Band bottom of a centred rectangular array of quantum dots with plane group c2mm

A particle in the infinite continuum has H = −∇²/(4π²) + V. The cell is spanned by perpendicular vectors of lengths 1 and 0.8, with the extra translation (1/2, 1/2). With centres in fractional coordinates, V = −6 in discs of radius 0.13 centred at (1/4, 1/4) and (1/4, 3/4); V = −3 in a disc of radius 0.09 centred at (0, 0); and V = 0 elsewhere. Bound its least energy E₀.

Bounds are rounded outwards (lower ones down, upper ones up), and each term in a sum's upper bound is rounded up. Percentage widths come from the printed numbers.

The discs fill f = 4×π×0.13²/0.8 ≈ 0.26546 and 2×π×0.09²/0.8 ≈ 0.06362 of the cell. So ⟨V⟩ ≈ −1.7836, its variance is σ² ≈ 6.948, and −6 ≤ E₀ ≤ −1.78. Wave vectors are listed in the reciprocal basis, so exp(2πi G·r) is periodic for integers G = (h, j) with h + j even, and |G|² = h² + 1.5625j². The ground state is periodic, and every wave but the constant has kinetic energy t = |G|² ≥ 2.5625. Temple's bound fails, since 2.5625 − 6 doesn't exceed ⟨V⟩. Capping all those t at 2.5625 lowers H to 2.5625 + V minus 2.5625 times the projector on the constant. So E is a lower bound if 2.5625 + V − E is positive, with harmonic mean at least 2.5625. At E = −4.4 that mean is 1/(0.26546/0.9625 + 0.06362/3.9625 + 0.67092/6.9625) ≈ 2.576.

The Fourier coefficients are V(G) = Σ V f F S, where F = 2J₁(x)/x at x = 2π|G| × radius, and S is the mean of exp(−2πi G·r) over the centres. Let w sum |V(G)|² over a set of equivalent G, so that by Parseval the w total σ². Off the constant, H ≥ t − 6, so by the Schur complement any E below −3.4375 with Σ w/(t − 6 − E) ≤ ⟨V⟩ − E is a lower bound. Try E = −3.79, with F and w calculated from unrounded values:

G | count | t | x | F | S | w | w/(t − 2.21) ≤
(1, 1) | 4 | 2.5625 | 1.31, 0.91 | 0.801, 0.901 | 0, 1 | 0.1183 | 0.336
(2, 0) | 2 | 4 | 1.63, 1.13 | 0.702, 0.848 | −1, 1 | 1.8257 | 1.020
(0, 2) | 2 | 6.25 | 2.04, 1.41 | 0.562, 0.770 | −1, 1 | 1.119 | 0.277
(2, 2) | 4 | 10.25 | 2.62, 1.81 | 0.357, 0.643 | 1, 1 | 1.910 | 0.238
(3, 1) | 4 | 10.5625 | 2.65, 1.84 | 0.343, 0.633 | 0, 1 | 0.0584 | 0.007
(1, 3) | 4 | 15.0625 | 3.17, 2.19 | 0.172, 0.507 | 0, 1 | 0.0375 | 0.003
(4, 0) | 2 | 16 | 3.27, 2.26 | 0.143, 0.483 | 1, 1 | 0.205 | 0.015
(4, 2) | 4 | 22.25 | 3.85, 2.67 | −0.004, 0.338 | −1, 1 | 0.0205 | 0.002

The remaining 1.65, or 24% of σ², has t ≥ 23.0625 and adds at most 0.080. The total, 1.978, is under ⟨V⟩ − E ≥ 2.006, so E₀ ≥ −3.79, which beats −4.4.

Now keep all waves below t = Λ, and write [g] for a function's matrix in them. Schur's bound subtracts ([V²] − [V]²)/(Λ − 6 − E) from [V]. Capping the kinetic energy at Λ replaces [V] by [1/(Λ + V − E)]⁻¹ − Λ + E, since a positive g is at least [1/g]⁻¹. Either way, E is a lower bound if t plus that matrix has no eigenvalue below E.

waves | Λ | Ritz (upper) | Schur | capped | width/(⟨V⟩ − E₀) | time
1 | 2.56 | −1.78 | −5.38 | −4.40 | 237% | 6 ms
9 | 10.25 | −2.53 | −3.33 | −3.07 | 49% | 5 ms
23 | 22.25 | −2.867 | −2.967 | −2.952 | 7.7% | 6 ms
67 | 56.25 | −2.882 | −2.908 | −2.907 | 2.3% | 15 ms
199 | 160 | −2.8896 | −2.8945 | −2.8944 | 0.43% | 54 ms
593 | 478 | −2.89084 | −2.89180 | −2.89179 | 0.086% | 0.6 s

So −2.89179 ≤ E₀ ≤ −2.89084. The table's percentages take ⟨V⟩ − E₀ as 1.10724. From 67 waves on, the width falls about as Λ^−1.5. The Ritz state has kinetic energy 1.1, and 66% and 2.0% of its weight in the two sets of discs, which fill 27% and 6.4%.

Second-order perturbation theory has Σw/t ≈ 0.046 + 0.456 + 0.179 + 0.186 + 0.006 + 0.002 + 0.013 + 0.001, plus at most 0.072. Its energy, in [−2.75, −2.67], is provably too high.

At other strengths:

V scaled by | ⟨V⟩ | capped, one wave | E₀ from 199 waves
−1 | 1.78 | 0.61 | [1.122, 1.126]
0.25 | −0.45 | −0.65 | [−0.508, −0.507]
1 | −1.78 | −4.40 | [−2.8944, −2.8896]
4 | −7.13 | −22.18 | [−18.598, −18.560]